Bounds on the magnetization curve of the spin-1/2 Heisenberg antiferromagnet on a modulated kagome lattice, J = (1, 3/4, 1/2, 3/4)

Spins 1/2 sit on an infinite kagome lattice with a periodic pattern of couplings. Its 2D cell has six sites (A1, A2, B1, B2, C1, C2), and A2(1,0) is A2 shifted by (1,0) cells. Each cell's twelve bonds form four symmetry classes:
class 1, J₁ = 1: A1–A2, A1–A2(1,0) (making chains)
class 2, J₂ = 3/4: B1–C1(0,1), B1–C2(1,1), B2–C1, B2–C2 (making chains)
class 3, J₃ = 1/2: A1–B1, A1–B2, A2–B1(−1,0), A2–B2 (making chains)
class 4, J₄ = 3/4: C1–C2, C1–C2(1,0) (making chains)
H = Σ J Sᵢ·Sⱼ − h Σ Sᶻᵢ counts each bond once, with ħ = 1. Bound the ground-state energy per site e at every h ≥ 0, and the field h* at which all spins become polarized.

Decimal bounds and ranges are rounded outwards (lower ends down, upper ends up), the cone's coefficient of sin²θ up and its highest h down. Gaps and the trial energy's size come from the rounded bounds.

Let c₁, c₂, c₃, c₄ be the mean of ⟨S·S⟩ over each class, and m that of ⟨Sᶻ⟩, which by site letter is m = (1/3)m(A) + (1/3)m(B) + (1/3)m(C). Then e = (1/3)c₁ + (1/2)c₂ + (1/3)c₃ + (1/4)c₄ − hm. A piece with total spin T has Tᶻ ≤ T, so any rising line under its levels, plotted against T, is an operator inequality in Tᶻ. Averaged over the piece's symmetry copies, it holds for these means in any state. S₁, S₂, … are a piece's spins as listed, and a sum of spins shares its letter with its quantum number.

The bond A1–A2 has levels −3/4, 1/4 at T = 0, 1, so c₁ ≥ max[−3/4, 2m(A) − 3/4].
The bond B1–C1(0,1) likewise gives c₂ ≥ max[−3/4, m(B) + m(C) − 3/4].
The bond A1–B1 likewise gives c₃ ≥ max[−3/4, m(A) + m(B) − 3/4].
The bond C1–C2 likewise gives c₄ ≥ max[−3/4, 2m(C) − 3/4].
(a) On the triangle {B2, C1, C2}, T = S₁+S₂+S₃ gives S₁·S₂ + S₁·S₃ + S₂·S₃ = (1/2)T(T+1) − 9/8. Its lowest level for each T is −3/4, 3/4 at T = 1/2, 3/2, and Tᶻ averages to m(B) + 2m(C). So
  2c₂ + c₄ ≥ max[−3/4, (3/2)m(B) + 3m(C) − 3/2].
(b) The triangle {A1, A2, B2} has the levels of (a), and Tᶻ averages to 2m(A) + m(B). So
  c₁ + 2c₃ ≥ max[−3/4, 3m(A) + (3/2)m(B) − 3/2].
(c) On the two-arm star {A1, A2, A2(1,0)}, K = S₂+S₃ and T = S₁+K give S₁·K = (1/2)T(T+1) − (1/2)K(K+1) − 3/8. Its lowest level for each T is −1, 1/2 at T = 1/2, 3/2, and Tᶻ averages to 3m(A). So
  2c₁ ≥ max[−1, (9/2)m(A) − 7/4].

Minimizing e under these, with c₁ ≤ 1/4, c₂ ≤ 1/4, c₃ ≤ 1/4, c₄ ≤ 1/4, |m(A)| ≤ 1/2, |m(B)| ≤ 1/2 and |m(C)| ≤ 1/2, gives a broken line:
h | optimal c₁, c₂, c₃, c₄ | optimal m(A), m(B), m(C) | e ≥
0 to 3/2 | −1/2, −1/8, −1/8, −1/2 | 1/8, 1/4, 1/8 | −19/48 − (1/6)h
3/2 to 9/4 | −1/2, 0, 1/16, −3/4 | 1/8, 1/2, 0 | −1/3 − (5/24)h
9/4 to 5/2 | −1/2, 1/4, 1/16, 1/4 | 1/8, 1/2, 1/2 | 1/24 − (3/8)h
above 5/2 | 1/4, 1/4, 1/4, 1/4 | 1/2, 1/2, 1/2 | 17/48 − (1/2)h
As e is concave in h, and its slope is at least −1/2, only the corners need proof, each by a positive combination of the inequalities:
  h = 0: e = (1/4)(2c₂ + c₄) + (1/6)(c₁ + 2c₃) + (1/6)c₁ ≥ −3/16 − 1/8 − 1/12 = −19/48
  h = 3/2: e = (1/12)(2c₂ + c₄) + (1/12)(4c₂ + 2c₄ − 3m(B) − 6m(C)) + (1/12)(2c₁ + 4c₃ − 6m(A) − 3m(B)) + (1/6)c₁ ≥ −1/16 − 1/4 − 1/4 − 1/12 = −31/48
  h = 9/4: e = (1/8)(−m(B)) + (1/8)(c₁ − 2m(A)) + (1/8)(4c₂ + 2c₄ − 3m(B) − 6m(C)) + (1/12)(2c₁ + 4c₃ − 6m(A) − 3m(B)) + (1/24)c₁ ≥ −1/16 − 3/32 − 3/8 − 1/4 − 1/48 = −77/96
  h = 5/2: e = (1/6)(−m(B)) + (1/6)(c₁ − 2m(A)) + (1/6)(c₂ − m(B) − m(C)) + (1/12)(c₄ − 2m(C)) + (1/12)(4c₂ + 2c₄ − 3m(B) − 6m(C)) + (1/12)(2c₁ + 4c₃ − 6m(A) − 3m(B)) ≥ −1/12 − 1/8 − 1/8 − 1/16 − 1/4 − 1/4 = −43/48

Trial states give upper bounds. In the cone state the spins have azimuth 0° at A1, 150° at A2, 255° at B1, 255° at B2, 15° at C1, 135° at C2 in every cell, and one polar angle θ. So e ≤ −0.1874 sin²θ + (17/48) cos²θ − (1/2)h cos θ, which is least at cos θ ≈ 0.4616 h, up to 1.
State 1 has A1 and C1 down and the rest up: c₁ = −1/4, c₂ = 0, c₃ = 0, c₄ = −1/4 and m = 1/6, so e ≤ −7/48 − (1/6)h.
State 2 has all spins up: c₁ = 1/4, c₂ = 1/4, c₃ = 1/4, c₄ = 1/4 and m = 1/2, so e ≤ 17/48 − (1/2)h.

The pieces are added one at a time below. Gaps are relative to 0.187, the size of the trial energy at h = 0. The last column is what the inequalities allow once e is at most the trial energy, before that is rounded.
h | e ≥ from bonds | with (a) | with (b) | with (c) | e ≤ | gap | m over its saturated value
0 | −1.063 | −0.688 | −0.438 | −0.396 | −0.187 (cone) | 112% | ≤ 0.55
0.5 | −1.063 | −0.730 | −0.521 | −0.480 | −0.229 (state 1) | 134% | ≤ 0.66
1 | −1.063 | −0.771 | −0.605 | −0.563 | −0.312 (state 1) | 134% | ≤ 0.78
1.5 | −1.063 | −0.813 | −0.688 | −0.646 | −0.447 (cone) | 106% | 0.06 to 0.90
2 | −1.063 | −0.855 | −0.771 | −0.750 | −0.649 (cone) | 54% | 0.25 to 0.99

Above h = 5/2 the lower bound equals the polarized state's energy, so h* ≤ 5/2 = 2.5. The cone is lower than that state up to h = 2.166. Small tilts εu, with u = −1, 1, 0, 0, 0, 0 on A1, A2, B1, B2, C1, C2, do better. As Σ(uᵢ − uⱼ)² is 8, 0, 4 and 0 by class, they change a cell's energy by ε²/2 times hΣSᵢuᵢ² − ΣJSᵢSⱼ(uᵢ − uⱼ)² = h − 5/2, which is negative for h < 5/2. So h* = 5/2 exactly.